A one-dimensional cluster A₄B with contact forces

The real line holds four bosons A of mass 9 and one particle B of mass 5. H = Σpᵢ²/2mᵢ + Σgᵢⱼδ(xᵢ − xⱼ) over ten pairs (ħ = 1), where g(AA) = −2 and g(AB) = −1. Is A₄B stable, and where is the bottom E of its spectrum?

Decimal bounds, including those on the margin of stability, are rounded outwards (lower ones down, upper ones up). Percentages come from the printed bounds.

A pair of reduced mass μ has the cusp exp(−κ|x|), with κ = −μg: κ(AA) = 2 × 9/2 = 9 and κ(AB) = 1 × 45/14 = 45/14. So A₂ is bound at −½ × 9 × 2 = −9 and AB is bound at −½ × 45/14 × 1 = −45/28.

Hall–Post: the internal kinetic energy is the sum of the pairs' relative ones with weights (mᵢ + mⱼ)/41, and each weight divides that pair's energy. That gives E ≥ −6 × 9/(18/41) − 4 × (45/28)/(14/41) = −13899/98 ≥ −141.8266.

Barta: E is at least the least Hψ/ψ of any positive ψ. The product ψ of the ten cusps cancels every δ, and decays in each gap at the rate a = Σκ of the pairs spanning it. With vᵢ = −∂ᵢ ln ψ/mᵢ, the three orderings up to reflection have
ordering | a | v | Hψ/ψ = −Σ½mv² | probability
AAAAB | 423/14, 297/7, 513/14, 90/7 | −47/14, −19/14, 9/14, 37/14, 18/7 | −19881/392 − 3249/392 − 729/392 − 12321/392 − 810/49 = −10665/98 | 517/832
AAABA | 423/14, 297/7, 513/14, 423/14 | −47/14, −19/14, 9/14, 9/7, 47/14 | −19881/392 − 3249/392 − 729/392 − 405/98 − 19881/392 = −810/7 | 55/208
AABAA | 423/14, 297/7, 297/7, 423/14 | −47/14, −19/14, 0, 19/14, 47/14 | −19881/392 − 3249/392 − 3249/392 − 19881/392 = −11565/98 | 95/832
The least value, in AABAA, proves E ≥ −11565/98 ≥ −118.0103. The probabilities go as 1/Πa, halved for AABAA with no separate mirror image, and averaging gives E ≤ −6255/56 ≤ −111.6964.

The v need not be a gradient. Squaring ∂ᵢ + mᵢvᵢ proves E ≥ −max Σ½mv² whenever the separation speeds of two neighbours, before and after their exchange, add up to at least −2g: 4 for AA and 2 for AB. The optimum rounds to this, with v reversed and negated in mirror images.
ordering | v | Σ½mv²
AAAAB | −3.38, −1.38, 0.62, 2.62, 2.77 | 111.78145
AAABA | −3.33, −1.33, 0.67, 1.39, 3.24 | 111.9496
AABAA | −3.28, −1.28, 0, 1.28, 3.28 | 111.5712
In AAAAB, for instance, AA has 2 × 2 = 4 and AB has 0.15 + 1.85 = 2 with AAABA. Hence E ≥ −111.9496.

For an upper bound, let the rate in a gap depend freely on the two groups that it separates: a = 30.1 for A–A₃B, 13.7 for B–A₄, 42.4 for A₂–A₂B and 36.9 for AB–A₃.
ordering | probability | v | Σ½mv² | contacts Σga
AAAAB | 0.6049 | −301/90, −41/30, 11/18, 116/45, 2.74 | 109.1 | −60.2 − 84.8 − 73.8 − 13.7 = −232.5
AAABA | 0.2753 | −301/90, −41/30, 11/18, 1.36, 301/90 | 115.4 | −60.2 − 84.8 − 36.9 − 30.1 = −212
AABAA | 0.1198 | −301/90, −41/30, 0, 41/30, 301/90 | 117.5 | −60.2 − 42.4 − 42.4 − 60.2 = −205.2
The unrounded entries give E ≤ −111.7592, and sums of 3, 8 and 24 such functions, with identical particles told apart and then symmetrized, give −111.7688, −111.7718 and −111.7750 (4.7 s).

Against E ≤ −111.7750, relative gaps are 27% for Hall–Post, 5.6% for Barta and 0.025% for the unrounded v, whose bound is −111.8026 (6 ms). Uncertified, the optimum's multipliers (and the trial state) give probability 0.594 (0.601) to AAAAB, 0.282 (0.278) to AAABA and 0.124 (0.121) to AABAA, while ⟨δ⟩ is 15.57 (15.56) for AA and 9.19 (9.21) for AB.

The same bound on the fragments gives thresholds of −90 for B + A₄, at least −48.5105 for A + A₃B, −1053/28 for AB + A₃ and at least −23.7786 for A₂ + A₂B. So A₄B is stable, by at least 21.7750 and at most 21.8026, against B + A₄.